Certified correlations of the spin-(½, 1) Heisenberg comb

Each cell n ∈ ℤ has spins aₙ and bₙ of lengths ½ and 1 (ħ = 1), and

H = Σₙ [aₙ·aₙ₊₁ + 0.5 aₙ·bₙ].

Bound the mean of O = bₙ·aₙ₊₂, averaged over n, in every ground state, and then other correlations.

Bounds, including those on probabilities, are rounded outwards (lower ones down, upper ones up). Widths and probabilities come from the printed bounds.

The spectrum of O runs from −1 to 0.5. A matrix-product state of bond dimension χ = 48 has energy at most U = −0.7077 per cell. A ground state of H is a trial state for H + tΣₙO, so if that operator's energy is at least L(t), then t⟨O⟩ ≥ L(t) − U.

For t = 0.25, that operator is the sum of the translates of

K = 0.5 a₂·a₃ + 0.5 a₃·a₄ + 0.5 a₃·b₃ + 0.25 b₁·a₃.

The cluster also holds b₂, which this operator leaves free but the sectors count. The lowest sectors of K begin at −(3 + √113)/16 ≈ −0.852 for total spin 3/2, −(3 + √113)/16 ≈ −0.852 for 5/2 and −(3 + √113)/16 ≈ −0.852 for 7/2. So ⟨O⟩ ≥ (−0.852 + 0.7077)/0.25 ≥ −0.578.

For t = −0.25, take

K = 0.56 a₁·a₂ + 0.44 a₂·a₃ + 0.24 a₁·b₁ + 0.26 a₂·b₂ − 0.25 b₁·a₃.

The sectors of K begin at −0.717 for total spin ½, −0.749 for 3/2, −0.634 for 5/2 and 0.375 for 7/2. So ⟨O⟩ ≤ (−0.749 + 0.7077)/(−0.25) ≤ 0.166.

Averaged over translations, any state's density matrix on the consecutive sites a₁, b₁, a₂, b₂, a₃, b₃, a₄, b₄, a₅ (written a₁…a₅) has equal marginals on its first and last seven spins. Minimizing the energy over all such matrices, at round values of t picked with hindsight from the optimization below, gives:

t | L(t) | ⟨O⟩
−0.2 | −0.6761 | ≤ −0.158
−0.1 | −0.6812 | ≤ −0.265
−0.05 | −0.6975 | ≤ −0.204
0.1 | −0.7592 | ≥ −0.515
0.2 | −0.8092 | ≥ −0.508
0.5 | −0.993 | ≥ −0.571

With t optimized for each side, and shown rounded, the interval closes as follows. Each row rests on separate certificates, which are not printed. Widths are fractions of the operator's spectral range.

best cluster tried of each length, by L(0) | L(0) | best t (lower, upper) | ⟨O⟩ | width | time
a₁…a₃ | −0.75001 | 0.73, −0.1107 | −0.903 to −0.038 | 58% | 0.07 s
b₁…a₄ | −0.731 | 0.2714, −0.1337 | −0.559 to −0.117 | 29% | 0.09 s
a₁…a₄ | −0.724 | 0.244, −0.1134 | −0.555 to −0.226 | 22% | 0.1 s
a₁…b₄ | −0.724 | 0.243, −0.121 | −0.555 to −0.233 | 21% | 0.4 s
a₁…a₅ | −0.7163 | 0.1556, −0.103 | −0.504 to −0.265 | 16% | 3 s

Without any U, a₁…a₅ allows −1 to 0.5; with U = −0.49999 (χ = 1), −0.852 to 0.460; with U = −0.691 (χ = 2), −0.581 to −0.123; with U = −0.7013 (χ = 4), −0.539 to −0.207; with U = −0.7062 (χ = 8), −0.514 to −0.251.

The same method bounds other means. The last two columns, from the density matrix that gives L(0) and from the trial state, are uncertified.

operator | spectral range | proved on a₁…a₅ | width | at L(0) | trial state
aₙ·aₙ₊₁ | 1 | −0.387 to −0.287 | 10% | −0.342 | −0.330
aₙ·bₙ | 1.5 | −0.842 to −0.642 | 13% | −0.748 | −0.756
bₙ·aₙ₊₁ | 1.5 | 0.400 to 0.480 | 5.3% | 0.450 | 0.430
bₙ·bₙ₊₁ | 3 | −1.361 to −1.051 | 10% | −1.294 | −1.183
bₙ·aₙ₊₂ | 1.5 | −0.504 to −0.265 | 16% | −0.396 | −0.342
aₙ·aₙ₊₂ | 1 | 0.122 to 0.223 | 10% | 0.183 | 0.154
bₙ·bₙ₊₂ | 3 | 0.596 to 0.962 | 12% | 0.843 | 0.803
bₙ·aₙ₊₃ | 1.5 | 0.208 to 0.465 | 17% | 0.402 | 0.285
aₙ·aₙ₊₃ | 1 | −0.249 to −0.073 | 18% | −0.187 | −0.116

These averages over n have consequences. The spins aₙ and aₙ₊₁ are entangled for at least some n, as −0.287 < −0.25, the limit for separable states, and form a singlet with mean probability 53.7 to 63.7%. The spins aₙ and bₙ are entangled for at least some n, as −0.642 < −0.5. The spins bₙ and bₙ₊₁ are entangled for at least some n, as −1.051 < −1.